Bottom of the lowest band, from local energies, in a hexagonal lattice with space group P3̄1m

A particle in the infinite continuum has H = −∇² + V, where

V = −0.4 C₁ − 0.3 C₂
C₁ = cos x + cos y + cos(x − y)
C₂ = cos(2x − y + z) + cos(x − 2y − z) + cos(x + y − z)

The coordinates are the phases bᵢ·r of the cell's reciprocal basis, so ∇² = ∂x² + ∂x∂y + ∂y² + 0.5∂z², with energies in units of ħ²b₁²/2m. Reciprocal vectors G = (h, j, l) have integer entries, and |G|² = h² + hj + j² + 0.5l². Bound the least energy E₀, which is measured from V's mean.

Bounds are rounded outwards (lower ones down, upper ones up). Percentages come from the printed numbers.

Term by term, V ≥ v = −(0.4×3 + 0.3×3) = −2.1. To improve on E₀ ≥ −2.1, write H = (∇ + ∇S)†·(∇ + ∇S) + ε, with S real and periodic. Here ε = V + ∇²S − |∇S|² is the local energy of exp(−S). The first term is nonnegative and annihilates exp(−S), so min ε ≤ E₀ ≤ max ε (Barta).

Build S from C₁ and C₂. Each symmetrized wave C below has −∇²C = tC, so its coefficient in ∇Cᵢ·∇Cⱼ is that in CᵢCⱼ times (tᵢ + tⱼ − t)/2.

wave | t | size at most
C₁ | 1 | 3
C₂ | 3.5 | 3
C₃ = [cos x + cos y + cos(x − y)] cos z | 1.5 | 3
C₄ = cos(2x − y) + cos(x − 2y) + cos(x + y) | 3 | 3
C₅ = cos 2x + cos 2y + cos(2x − 2y) | 4 | 3
C₆ = [cos 2x + cos 2y + cos(2x − 2y)] cos z | 4.5 | 3
C₇ = cos(2x − y − 2z) + cos(x − 2y + 2z) + cos(x + y + 2z) | 5 | 3
C₈ = cos(3x − 2y + z) + cos(3x − y + z) + cos(2x − 3y − z) + cos(2x + y − z) + cos(x − 3y − z) + cos(x + 2y − z) | 7.5 | 6
C₉ = cos 3x + cos 3y + cos(3x − 3y) | 9 | 3
C₁₀ = cos(4x − 2y + 2z) + cos(2x − 4y − 2z) + cos(2x + 2y − 2z) | 14 | 3

C₁² = 3/2 + C₁ + C₄ + (1/2) C₅, so |∇C₁|² = 3/2 + (1/2) C₁ − (1/2) C₄ − (1/2) C₅
C₁C₂ = C₃ + C₆ + (1/2) C₈, so ∇C₁·∇C₂ = (3/2) C₃ − (3/4) C₈
C₂² = 3/2 + C₇ + C₉ + (1/2) C₁₀, so |∇C₂|² = 21/4 + C₇ − C₉ − (7/4) C₁₀

For S = s₁C₁ + s₂C₂, ε has mean −1.5 s₁² − 5.25 s₂², and its terms include C₁ times −0.4 − s₁ − 0.5 s₁² and C₂ times −0.3 − 3.5 s₂.

The coefficients −0.4 and −3/35 would make ∇²S cancel V. Tuned for a term-by-term estimate, S = −0.12 C₁ − 0.085 C₂ gives
ε = −0.05953125 − 0.2872 C₁ − 0.0025 C₂ − 0.0306 C₃ + 0.0072 C₄ + 0.0072 C₅ − 0.007225 C₇ + 0.0153 C₈ + 0.007225 C₉ + 0.01264375 C₁₀.
The waves add up to at most 1.1772 in size, so E₀ ≥ −1.237.

Tuned for the true minimum, S = −0.36 C₁ − 0.054 C₂ gives
ε = −0.209709 − 0.1048 C₁ − 0.111 C₂ − 0.05832 C₃ + 0.0648 C₄ + 0.0648 C₅ − 0.002916 C₇ + 0.02916 C₈ + 0.002916 C₉ + 0.005103 C₁₀.
Subdivision proves −0.635 ≤ ε ≤ 0.40 everywhere.

Since min ε is concave in S, it can be maximized numerically, and then proved by subdivision. The listed waves join S in order of their terms' sizes in the last ε above. The shortfall is measured from the upper end of −0.34731 ≤ E₀ ≤ −0.34730, which Ritz's method and a Schur complement give in 603 fully symmetric functions (the ground state is positive, so it has that symmetry).

waves in S | rounded coefficients of C₁, C₂ | E₀ ≥ | relative shortfall | time
C₁ and C₂ | −0.36, −0.054 | −0.635 | 83% | 87 ms
+ C₄, C₅ | −0.40, −0.076 | −0.573 | 65% | 0.3 s
+ C₃, C₈, C₁₀ | −0.38, −0.062 | −0.451 | 30% | 2.7 s
+ C₆, C₇, C₉ | −0.37, −0.068 | −0.415 | 19% | 0.6 s
+ 10 more from the previous row's ε | −0.42, −0.071 | −0.368 | 6.0% | 0.7 s
+ 20 more from the previous row's ε | −0.44, −0.076 | −0.3525 | 1.5% | 1.7 s

Second-order perturbation theory gives −0.4²×(3/2)/1 − 0.3²×(3/2)/3.5 ≈ −0.2786, which is provably too high, by about 20% of |E₀|.

Scale V by λ, and compare the first row's bound and relative shortfall with those of the Schur complement on the 9 functions of least t, which lowers λV among the rest to a floor proved afresh for each λ. Barta's bounds use the unrounded coefficients.

λ | E₀ at most | floor of λV | rounded coefficients in S | Barta | Schur
0.25 | −0.0188857 | −0.525 | −0.11, −0.020 | −0.0447 (137%) | −0.0188909 (0.028%)
1 | −0.34730 | −2.1 | −0.36, −0.054 | −0.635 (83%) | −0.359 (3.4%)
4 | −4.06 | −8.4 | −0.93, −0.089 | −4.88 (20%) | −5.99 (48%)
16 | −24.3 | −33.6 | −0.035, −0.78 | −25.8 (6.2%) | −35.2 (45%)

Barta's bound is the higher only at λ = 4 and 16.